Limits on short-range order in an alloy on the checkerboard lattice

The infinite checkerboard lattice consists of the integer points (x, y) with x + y odd, with metric R² = x² + y². Only symmetries that also keep the grid of points with x and y both even count. A fraction θ of the sites hold solute atoms (n = 1), and the rest host atoms (n = 0). Each symmetry class of pairs has a mean P = ⟨nᵢnⱼ⟩ and a Warren–Cowley parameter α = (P − θ²)/(θ − θ²).

class | R² | example | pairs per site
1 | 2 | (1,0) to (0,1) | 2
2 | 4 | (−1,0) to (1,0) | 1
4 | 10 | (3,0) to (0,1) | 4
5 | 16 | (−3,0) to (1,0) | 1

Bound α₅ from both sides, over all arrangements with (θ, α₁, α₂, α₄) = (1/6, 0.7, 0.7, 0.75), (1/6, 0.2, 0.6, 0), (1/4, −0.3, 0.05, 0), (1/5, 0.5, 0.35, 0.25), (1/4, −0.2, −0.2, −0.05), (1/2, −0.6, 0.2, −0.5), (1/4, 0.5, 0.1, −0.15), (1/4, −0.2, −0.3, −0.2) or (2/5, −0.6, 0.6, −0.6).

An inequality that holds in every state of a small cluster can be averaged over all the cluster's symmetry images. That makes it a linear constraint on the moments (θ, P₁, P₂, P₄, P₅) in any configuration, periodic or not. Below, a, b, c, … are the values on a cluster's sites, in order, and brackets give the classes of their pairs. Coexisting domains of periodic structures attain any weighted mean of their moments.

For (1/6, 0.7, 0.7, 0.75), P = (1 + 5α)/36.
Trivially P₁ ≥ 0, so α₁ ≥ −1/5. Let I be the pure host, with moments (0, 0, 0, 0, 0). Let II be solute atoms only at (0,1), (2,1), (4,1), (−1,4), with periods (6,0), (0,6) (18-site 3×3 cell), with moments (2/9, 0, 0, 1/18, 0). The mixture (1/4) I + (3/4) II attains it.
On the pair a (1,0), b (0,1) [in class 1], L₁ = ⟨b(1−a)⟩ = θ − P₁ ≥ 0.
P₁ = θ − L₁ ≤ 1/6, so α₁ ≤ 1. Let III be the pure solute, with moments (1, 1, 1, 1, 1). The mixture (5/6) I + (1/6) III attains it.

Now fix α₁ = 0.7, so that P₁ = 1/8.
On the right triangle a (−1,0), b (1,0), c (0,1) [ac, bc in class 1; ab in 2], the integer N = a+b−c has ⟨N⟩ = θ and ⟨N²⟩ = 3θ − 4P₁ + 2P₂, so N(N−1) ≥ 0 gives L₂ = θ − 2P₁ + P₂ ≥ 0.
P₂ = 2P₁ + L₂ − θ ≥ 1/12, so α₂ ≥ 2/5. Let IV be solute atoms only where x − y ≡ 1 mod 4 (4-site √2×√2 cell), with moments (1/2, 1/4, 0, 1/4, 1/2). The mixture (3/4) I + (1/6) IV + (1/12) III attains it.
On (−1,0), (1,0) [in class 2], L₃ = ⟨b(1−a)⟩ = θ − P₂ ≥ 0.
P₂ = θ − L₃ ≤ 1/6, so α₂ ≤ 1. Let V be solute atoms only where x ≡ 0 mod 2 (2-site cell), with moments (1/2, 0, 1/2, 0, 1/2). The mixture (19/24) I + (1/12) V + (1/8) III attains it.

Now fix α₂ = 0.7, so that P₁ = 1/8 and P₂ = 1/8.
On (1,0), (3,0), (0,1) [ac in 1; ab in 2; bc in 4], (b+c−a)(b+c−a−1) ≥ 0 gives L₄ = θ − P₁ − P₂ + P₄ ≥ 0.
P₄ = P₁ + P₂ + L₄ − θ ≥ 1/12, so α₄ ≥ 2/5. Let VI be solute atoms only at (0,−1), (−1,0), (1,0), (0,1), with periods (6,0), (0,6) (18-site 3×3 cell), with moments (2/9, 1/9, 1/9, 0, 1/9). The mixture (13/24) I + (3/8) VI + (1/12) III attains it.
On (0,−1), (3,0), (0,1) [ac in 2; ab, bc in 4], (a−b+c)(a−b+c−1) ≥ 0 gives L₅ = θ + P₂ − 2P₄ ≥ 0.
P₄ = (θ + P₂ − L₅)/2 ≤ 7/48, so α₄ ≤ 17/20. Let VII be solute atoms only where 3x + y ≡ 1 mod 8 (8-site cell), with moments (1/4, 0, 0, 1/8, 0). The mixture (17/24) I + (1/6) VII + (1/8) III attains it.

Now fix α₄ = 0.75, so that P₁ = 1/8, P₂ = 1/8 and P₄ = 19/144.
On (−3,0), (1,0), (0,1) [bc in 1; ac in 4; ab in 5], (a+b−c)(a+b−c−1) ≥ 0 gives L₆ = θ − P₁ − P₄ + P₅ ≥ 0.
P₅ = P₁ + P₄ + L₆ − θ ≥ 13/144, so α₅ ≥ 9/20. Let VIII be solute atoms only where 5x + 2y ≡ 0, 1, 2, 3, 4, 6, 7, 13, 14, 16, 17, 18, 19, 20, 25, 29, 30, 31, 32, 35, 36, 42, 43, 46, 47, 48, 49, 53 mod 58 (58-site √29×√29 cell), with moments (14/29, 6/29, 6/29, 9/29, 1/29). Let IX be solute atoms only where 3x + y ≡ 1, 3 mod 8 (8-site cell), with moments (1/2, 1/8, 1/4, 3/8, 0). Let X be solute atoms only where x − y ≡ 1, 3 mod 8 (8-site cell), with moments (1/2, 3/8, 1/4, 1/8, 0). The mixture (325/432) I + (29/432) VIII + (5/108) IX + (5/108) X + (19/216) III attains it.
On the sites of L₆, (b+c−a)(b+c−a−1) ≥ 0 gives L₇ = θ + P₁ − P₄ − P₅ ≥ 0.
P₅ = θ + P₁ − P₄ − L₇ ≤ 23/144, so α₅ ≤ 19/20. Let XI be solute atoms only where y ≡ 0 mod 3 (6-site cell), with moments (1/3, 0, 1/6, 1/6, 1/6). The mixture (73/96) I + (1/24) XI + (1/48) V + (5/72) IV + (31/288) III attains it. These bounds on α₅ span 42% of a lone pair's range, −1/5 to 1. They rule out α₅ = 0.

For (1/6, 0.2, 0.6, 0), P = (1 + 5α)/36, so P₁ = 1/18, P₂ = 1/9 and P₄ = 1/36.
On (−1,0), (1,0), (3,0) [ab, bc in 2; ac in 5], (a−b+c)(a−b+c−1) ≥ 0 gives L₈ = θ − 2P₂ + P₅ ≥ 0.
P₅ = 2P₂ + L₈ − θ ≥ 1/18, so α₅ ≥ 1/5. Let XII be solute atoms only where y ≡ 1, 3 mod 8 (8-site cell), with moments (1/4, 0, 1/8, 0, 0). The mixture (11/18) I + (1/9) XII + (1/9) V + (1/36) IX + (5/36) X attains it.
On the sites of L₆, (a−b+c)(a−b+c−1) ≥ 0 gives L₉ = θ − P₁ + P₄ − P₅ ≥ 0.
P₅ = θ − P₁ + P₄ − L₉ ≤ 5/36, so α₅ ≤ 4/5. The mixture (13/24) I + (1/4) VI + (5/36) V + (1/18) IV + (1/72) III attains it. These bounds on α₅ span 50% of a lone pair's range, −1/5 to 1. They rule out α₅ = 0.

For (1/4, −0.3, 0.05, 0), P = (1 + 3α)/16, so P₁ = 1/160, P₂ = 23/320 and P₄ = 1/16.
Trivially P₅ ≥ 0, so α₅ ≥ −1/3. Let XIII be solute atoms only where 5x + 2y ≡ 0, 1, 2, 3, 4, 5, 6, 16, 17, 18, 28, 29, 30, 31, 32, 33, 35, 41 mod 42 (42-site cell), with moments (3/7, 1/7, 1/7, 15/56, 0). The mixture (17/520) I + (209/520) VII + (271/520) XII + (21/520) XIII + (1/260) IX attains it.
P₅ = θ + P₁ − P₄ − L₇ ≤ 31/160, so α₅ ≤ 7/10. Let XIV be solute atoms only at (1,0), with periods (2,2), (2,−2) (4-site √2×√2 cell), with moments (1/4, 0, 0, 0, 1/4). The mixture (3/20) I + (39/80) XIV + (27/80) XI + (3/160) V + (1/160) III attains it. These bounds on α₅ span 78% of a lone pair's range, −1/3 to 1.

For (1/5, 0.5, 0.35, 0.25), P = (1 + 4α)/25, so P₁ = 3/25, P₂ = 12/125 and P₄ = 2/25.
Trivially P₅ ≥ 0, so α₅ ≥ −1/4. Let XV be solute atoms only where 4x − y ≡ 0, 1, 2, 3, 4, 6, 8, 9, 11, 17, 23, 25, 26, 28 mod 30 (30-site cell), with moments (7/15, 4/15, 1/5, 1/5, 0). The mixture (74/125) I + (3/25) XV + (2/25) IX + (26/125) X attains it.
P₅ = θ − P₁ + P₄ − L₉ ≤ 4/25, so α₅ ≤ 3/4. The mixture (56/125) I + (9/25) VI + (2/125) V + (16/125) IV + (6/125) III attains it. These bounds on α₅ span 80% of a lone pair's range, −1/4 to 1.

For (1/4, −0.2, −0.2, −0.05), P = (1 + 3α)/16, so P₁ = 1/40, P₂ = 1/40 and P₄ = 17/320.
Trivially P₅ ≥ 0, so α₅ ≥ −1/3. Let XVI be solute atoms only where y ≡ 1 mod 6 (6-site cell), with moments (1/6, 0, 0, 0, 0). Let XVII be solute atoms only where x − y ≡ 0 mod 3 (6-site cell), with moments (1/3, 1/6, 0, 0, 0). The mixture (3/80) XVI + (27/80) II + (11/40) VII + (1/5) XII + (3/20) XVII attains it.
On a (0,−1), b (−3,0), c (1,0), d (0,1) [ac, cd in 1; ad in 2; ab, bd in 4; bc in 5], N = a−b+c+d has ⟨N⟩ = 2θ and ⟨N²⟩ = 4θ + 4P₁ + 2P₂ − 4P₄ − 2P₅, so N(N−1) ≥ 0 gives L₁₀ = θ + 2P₁ + P₂ − 2P₄ − P₅ ≥ 0.
P₅ = θ + 2P₁ + P₂ − 2P₄ − L₁₀ ≤ 7/32, so α₅ ≤ 5/6. The mixture (3/20) I + (23/40) XIV + (1/40) VII + (3/20) XI + (1/10) IV attains it. These bounds on α₅ span 88% of a lone pair's range, −1/3 to 1.

For (1/2, −0.6, 0.2, −0.5), P = (1 + α)/4, so P₁ = 1/10, P₂ = 3/10 and P₄ = 1/8.
On a (0,−1), b (−1,0), c (1,0), d (3,0), e (0,1) [ab, ac, be, ce in 1; ae, bc, cd in 2; ad, de in 4; bd in 5], N = a+b+c+d+e has ⟨N⟩ = 5θ and ⟨N²⟩ = 5θ + 8P₁ + 6P₂ + 4P₄ + 2P₅, so (N−2)(N−3) ≥ 0 gives L₁₁ = 3 − 10θ + 4P₁ + 3P₂ + 2P₄ + P₅ ≥ 0.
P₅ = 10θ + L₁₁ − 3 − 4P₁ − 3P₂ − 2P₄ ≥ 9/20, so α₅ ≥ 4/5. The mixture (11/20) V + (1/10) IX + (7/20) IV attains it.
On the sites of L₁₁, N = a+b+c−d+e has ⟨N⟩ = 3θ and ⟨N²⟩ = 5θ + 8P₁ + 2P₂ − 4P₄ − 2P₅, so (N−1)(N−2) ≥ 0 gives L₁₂ = 1 − 2θ + 4P₁ + P₂ − 2P₄ − P₅ ≥ 0.
P₅ = 1 − 2θ + 4P₁ + P₂ − 2P₄ − L₁₂ ≤ 9/20, so α₅ ≤ 4/5. The mixture (11/20) V + (1/10) IX + (7/20) IV attains it. That forces α₅ = 4/5.

For (1/4, 0.5, 0.1, −0.15), P = (1 + 3α)/16, so P₁ = 5/32, P₂ = 13/160 and P₄ = 11/320.
Trivially P₅ ≥ 0, so α₅ ≥ −1/3. Let XVIII be solute atoms only at (0,−1), (−1,0), (1,0), (0,1), with periods (4,4), (4,−4) (16-site 2√2×2√2 cell), with moments (1/4, 1/8, 1/8, 0, 0). The mixture (7/20) I + (1/8) XVIII + (21/80) XVII + (1/160) IX + (41/160) X attains it.
On the sites of L₁₁, N = a−b−c+d+e has ⟨N⟩ = θ and ⟨N²⟩ = 5θ − 8P₁ + 2P₂ + 4P₄ − 2P₅, so N(N−1) ≥ 0 gives L₁₃ = 2θ − 4P₁ + P₂ + 2P₄ − P₅ ≥ 0.
P₅ = 2θ − 4P₁ + P₂ + 2P₄ − L₁₃ ≤ 1/40, so α₅ ≤ −1/5. The mixture (13/40) I + (27/160) VI + (39/160) XVII + (1/80) IV + (1/4) X attains it. These bounds on α₅ span 10% of a lone pair's range, −1/3 to 1. They rule out α₅ = 0.

For (1/4, −0.2, −0.3, −0.2), P = (1 + 3α)/16, so P₁ = 1/40, P₂ = 1/160 and P₄ = 1/40.
On the sites of L₁₁, N = a+b+c+d+e has ⟨N⟩ = 5θ and ⟨N²⟩ = 5θ + 8P₁ + 6P₂ + 4P₄ + 2P₅, so (N−1)(N−2) ≥ 0 gives L₁₄ = 1 − 5θ + 4P₁ + 3P₂ + 2P₄ + P₅ ≥ 0.
P₅ = 5θ + L₁₄ − 1 − 4P₁ − 3P₂ − 2P₄ ≥ 13/160, so α₅ ≥ 1/10. Let XIX be solute atoms only where 4x − y ≡ 0, 1, 9, 10, 15, 19 mod 24 (24-site cell), with moments (1/4, 1/24, 0, 1/48, 1/24). Let XX be solute atoms only where y ≡ 1, 3 mod 6 (6-site cell), with moments (1/3, 0, 1/6, 0, 1/6). The mixture (27/80) II + (1/4) XIV + (3/10) XIX + (3/80) XX + (3/40) XVII attains it.
P₅ = θ + P₁ − P₄ − L₇ ≤ 1/4, so α₅ ≤ 1. The mixture (9/80) I + (31/40) XIV + (1/80) V + (1/10) IV attains it. These bounds on α₅ span 68% of a lone pair's range, −1/3 to 1. They rule out α₅ = 0.

For (2/5, −0.6, 0.6, −0.6), P = (4 + 6α)/25, so P₁ = 2/125, P₂ = 38/125 and P₄ = 2/125.
On a (0,−1), b (2,−1), c (−1,0), d (3,0), e (−1,2), f (3,2), g (0,3), k (2,3), add these lines, whose means follow the arrows:
  −(a + b + c + d + e + f + g + k) → −8θ
  ac + bd + eg + fk → 4P₁
  ad + ae + bc + bf + cg + dk + ek + fg → 8P₄
  ag + bk + cd + ef → 4P₅
Over 2⁸ states the least sum is −2, so L₁₅ = 1 − 4θ + 2P₁ + 4P₄ + 2P₅ ≥ 0.
P₅ = (4θ + L₁₅ − 1 − 2P₁ − 4P₄)/2 ≥ 63/250, so α₅ ≥ 23/60. Let XXI be solute atoms only where 5x + y ≡ 1, 3 mod 12 (12-site cell), with moments (1/3, 0, 1/6, 1/12, 0). The mixture (4/25) XII + (9/125) XX + (24/125) XXI + (12/125) XVII + (12/25) V attains it.
P₅ = θ + P₁ − P₄ − L₇ ≤ 2/5, so α₅ ≤ 1. The mixture (9/125) I + (32/125) XIV + (76/125) V + (8/125) IV attains it. These bounds on α₅ span 37% of a lone pair's range, −2/3 to 1. They rule out α₅ = 0.

The searches whose results were kept took 2 s.